Three-index conditions on a few orbitals: HSiC with Si–C at 2.9 Å, (7e, 7o)

The model geometry is linear, with these bond lengths in Å: Si–C 1.70; Si–H 1.46. From there Si–C is set to 2.9 Å, the pieces moving rigidly. H is the Coulomb Hamiltonian of 7 electrons in the 7 natural orbitals of a ²B₁ CASSCF/cc-pVDZ solution, with 7 inner orbitals (5 a₁, 1 b₁, 1 b₂) kept full. This finite model is defined by its integrals in double precision, and its lower bounds say nothing about the continuum.

Orbitals (C2v labels; main atomic weights):
1 (a₁): C 2sσ
2 (a₁): σ on Si; Si 3s 63%, Si 3p 21%
3 (b₂): π(Si–C); Si 3p 51%, C 2p 49%
4 (b₁): C 2pπ
5 (b₂): π*(Si–C); C 2p 51%, Si 3p 49%
6 (b₁): Si 3pπ
7 (a₁): C 2pσ

The determinant Φ with occupations |2221000⟩ and unpaired spins up lies at −326.9818 hartree. E is H's lowest doublet eigenvalue, in millihartree (mEh) from there, and −E will be called the correlation energy. On which orbitals must T1 and T2′ be imposed to mend the DQG lower bound?

Energy bounds are rounded outwards (lower ones down, upper ones up). The gaps and percentages that follow come from the printed numbers.

⟨H⟩ is linear in the one- and two-electron density matrices (the moments), so its minimum under conditions that every state obeys is a lower bound, here certified in interval arithmetic. The minimizing moments are called the optimum. With annihilators a, occupations n = a†a and their total N, ⟨B†B⟩ ≥ 0 for any linear combination B of monomials aa (D), a†a† (Q) or a†a (G). For aaa (T1) or a†aa (T2), the three-electron terms cancel in ⟨B†B + BB†⟩ ≥ 0. T2′ is ⟨B†B + CC†⟩ ≥ 0, where C is of type a†aa and B adds single annihilators to it. With S_z = S = 1/2, the sum rules are ⟨X(N↑ − 4)⟩ = ⟨X(N↓ − 3)⟩ = ⟨XS₊⟩ = 0 for X = 1 or a†a.

Full CI (196 ²B₁ functions) gives a state Ψ with the leading weights |2221000⟩ 0.488, |2201200⟩ 0.258, |2211100⟩ 0.194, |2021020⟩ 0.013, |0221002⟩ 0.0076, |2001220⟩ 0.0072 and occupations 1.960, 1.929, 1.243, 0.998, 0.758, 0.063, 0.050. With such a weight, Φ may lie well above the Hartree–Fock determinant, which would make relative gaps look smaller. Another doublet lies only about 32 mEh higher, so an optimum may resemble a mixture of states more than Ψ. Ψ proves E ≤ −163.265 and is numerically exact, so a lower bound's gap to that is its own slack. DQG gives E ≥ −183.7 in 0.3 s, a gap of 20.435 mEh, or 13% of the correlation energy.

Restricted to k orbitals, T1 and T2′ are matrices with one row for each operator, or C(2k,3) + 2k C(2k,2) + 2k rows. The DQG optimum, with (uncertified) occupations 1.917, 1.871, 1.271, 0.998, 0.692, 0.123, 0.128, violates them by over 10⁻⁵ on 13 of the 21 pairs, 35 of the 35 triples and 35 of the 35 quadruples of orbitals. An eigenvalue is the least value of a condition's mean square over B with coefficients of norm 1. Each line below adds the conditions on one of the most violated sets to DQG, or on all sets of a size at once, as separate matrices.
orbitals | rows | lowest eigenvalue | E ≥ | DQG gap closed
{1,4} | 32 | −0.017 | −182.97 | 3.6%
{4,7} | 32 | −0.012 | −183.6 | 0.5%
{3,5,6} | 116 | −0.028 | −182.88 | 4.0%
{1,2,4} | 116 | −0.026 | −180.85 | 14%
{1,6,7} | 116 | −0.026 | −183.5 | 1.0%
{2,3,5,7} | 288 | −0.038 | −181.24 | 12%
{3,4,5,6} | 288 | −0.036 | −182.18 | 7.4%
{1,2,6,7} | 288 | −0.035 | −181.16 | 12%
{2,4,6,7} | 288 | −0.034 | −181.44 | 11%
all pairs | 672 | – | −182.77 | 4.6%
all triples | 4060 | – | −177.92 | 28%

Now grow the best of those quadruples, 1 [C 2sσ], 2 [σ on Si], 6 [Si 3pπ] and 7 [C 2pσ], by adding each time the orbital that exposes the lowest eigenvalue. The DQG optimum violates T1 on the set. Take B₁ = a₂↓a₁↓a₁↑ and B₂ = a₇↓a₇↑a₂↓ (braces are anticommutators).
rounded mean of | Ψ | DQG
{B₁†, B₁} = n₁↑n₁↓n₂↓ + (1−n₁↑)(1−n₁↓)(1−n₂↓) = 1 − n₁↑ − n₁↓ − n₂↓ + n₁↑n₁↓ + n₁↑n₂↓ + n₁↓n₂↓ | 0.946 | 0.935
{B₂†, B₂} = n₂↓n₇↑n₇↓ + (1−n₂↓)(1−n₇↑)(1−n₇↓) | 0.045 | 0.019
{B₁†, B₂} = [n₂↓ + (1−n₂↓)]a†₁↑a†₁↓a₇↓a₇↑ = a†₁↑a†₁↓a₇↓a₇↑ | −0.123 | −0.171
In the last column the cross term's size exceeds the Cauchy–Schwarz limit √(0.935×0.019) = 0.133. For B = B₁ + 4B₂, ⟨B†B + BB†⟩ = 0.935 + 16×0.019 − 8×0.171 = −0.129, against 0.682 in Ψ.
The DQG optimum violates T2′ on the set. Take B₁ = a†₆↑a₁↓a₁↑ and B₂ = a†₆↑a₇↓a₇↑.
rounded mean of | Ψ | DQG
{B₁†, B₁} = n₁↑n₁↓(1−n₆↑) + (1−n₁↑)(1−n₁↓)n₆↑ = n₆↑ + n₁↑n₁↓ − n₁↑n₆↑ − n₁↓n₆↑ | 0.948 | 0.943
{B₂†, B₂} = (1−n₆↑)n₇↑n₇↓ + n₆↑(1−n₇↑)(1−n₇↓) | 0.050 | 0.018
{B₁†, B₂} = [(1−n₆↑) + n₆↑]a†₁↑a†₁↓a₇↓a₇↑ = a†₁↑a†₁↓a₇↓a₇↑ | −0.123 | −0.171
In the last column the cross term's size exceeds the Cauchy–Schwarz limit √(0.943×0.018) = 0.130. For B = B₁ + 4B₂, ⟨B†B + BB†⟩ = 0.943 + 16×0.018 − 8×0.171 = −0.137, against 0.764 in Ψ. With 288 rows on {1,2,6,7} (0.4 s), E ≥ −181.16: 12% of the DQG gap is closed.

Adding orbital 3, 4 or 5 would expose an eigenvalue of −0.0093, −0.030 or −0.010, so 4 [C 2pπ] is next. The previous optimum violates T1 on the enlarged set. For B = a₆↓a₄↓a₄↑, {B†, B} = n₄↑n₄↓n₆↓ + (1−n₄↑)(1−n₄↓)(1−n₆↓) = 1 − n₄↑ − n₄↓ − n₆↓ + n₄↑n₄↓ + n₄↑n₆↓ + n₄↓n₆↓ has the mean 0.003 in Ψ, but −0.008 in that optimum.
The previous optimum violates T2′ on the enlarged set. For B = a†₆↑a₆↓a₄↓, {B†, B} = n₄↓(1−n₆↑)n₆↓ + (1−n₄↓)n₆↑(1−n₆↓) = n₆↑ − n₄↓n₆↑ + n₄↓n₆↓ − n₆↑n₆↓ has the mean 0.003 in Ψ, but −0.012 in that optimum. With 580 rows on {1,2,4,6,7} (0.9 s), E ≥ −175.39: 41% of the DQG gap is closed.

Adding orbital 3 or 5 would expose an eigenvalue of −0.0079 or −0.0082, so 5 [π*(Si–C)] is next. The previous optimum violates T1 on the enlarged set. For B = a₇↓a₅↓a₁↑, {B†, B} = n₁↑n₅↓n₇↓ + (1−n₁↑)(1−n₅↓)(1−n₇↓) = 1 − n₁↑ − n₅↓ − n₇↓ + n₁↑n₅↓ + n₁↑n₇↓ + n₅↓n₇↓ has the mean 0.0031 in Ψ, but −0.0012 in that optimum.
The previous optimum violates T2′ on the enlarged set. Take B₁ = a†₅↑a₆↑a₁↑, B₂ = a†₅↓a₆↑a₂↓ and B₃ = a†₅↑a₆↑a₂↑.
rounded mean of | Ψ | optimum
{B₁†, B₁} = n₁↑(1−n₅↑)n₆↑ + (1−n₁↑)n₅↑(1−n₆↑) = n₅↑ − n₁↑n₅↑ + n₁↑n₆↑ − n₅↑n₆↑ | 0.0251 | 0.0293
{B₂†, B₂} = n₂↓(1−n₅↓)n₆↑ + (1−n₂↓)n₅↓(1−n₆↑) | 0.0042 | 0.0050
{B₃†, B₃} = n₂↑(1−n₅↑)n₆↑ + (1−n₂↑)n₅↑(1−n₆↑) | 0.0052 | 0.0039
{B₁†, B₂} = −[n₆↑ + (1−n₆↑)]a†₁↑a†₅↓a₅↑a₂↓ = −a†₁↑a†₅↓a₅↑a₂↓ | 0.0000 | −0.0026
{B₁†, B₃} = [(1−n₅↑)n₆↑ − n₅↑(1−n₆↑)]a†₁↑a₂↑ = −(n₅↑ − n₆↑)a†₁↑a₂↑ | −0.0064 | −0.0117
{B₂†, B₃} = −[n₆↑ + (1−n₆↑)]a†₂↓a†₅↑a₅↓a₂↑ = −a†₂↓a†₅↑a₅↓a₂↑ | −0.0002 | −0.0028
For B = B₁ + B₂ + 2B₃, the last column gives ⟨B†B + BB†⟩ = 0.0293 + 0.0050 + 4×0.0039 − 2×0.0026 − 4×0.0117 − 4×0.0028 = −0.0133, against 0.0237 in Ψ. With 1,024 rows on {1,2,4,5,6,7} (1.3 s), E ≥ −174.46: 45% of the DQG gap is closed.

Orbital 3 [π(Si–C)] comes last. With 1,652 rows on {1,2,3,4,5,6,7} (3.1 s), E ≥ −164.186: 95% of the DQG gap is closed, and 0.921 mEh (0.56% of the correlation energy) is left.

Leaving one orbital out loses part of the full gain, from DQG to T1 and T2′ on all orbitals:
orbital | occupation in Ψ | E ≥ | share of the full gain lost
1 [C 2sσ] | 1.960 | −175.90 | 60%
2 [σ on Si] | 1.929 | −177.72 | 69%
3 [π(Si–C)] | 1.243 | −174.46 | 53%
4 [C 2pπ] | 0.998 | −168.55 | 22%
5 [π*(Si–C)] | 0.758 | −174.44 | 53%
6 [Si 3pπ] | 0.063 | −170.56 | 33%
7 [C 2pσ] | 0.050 | −173.28 | 47%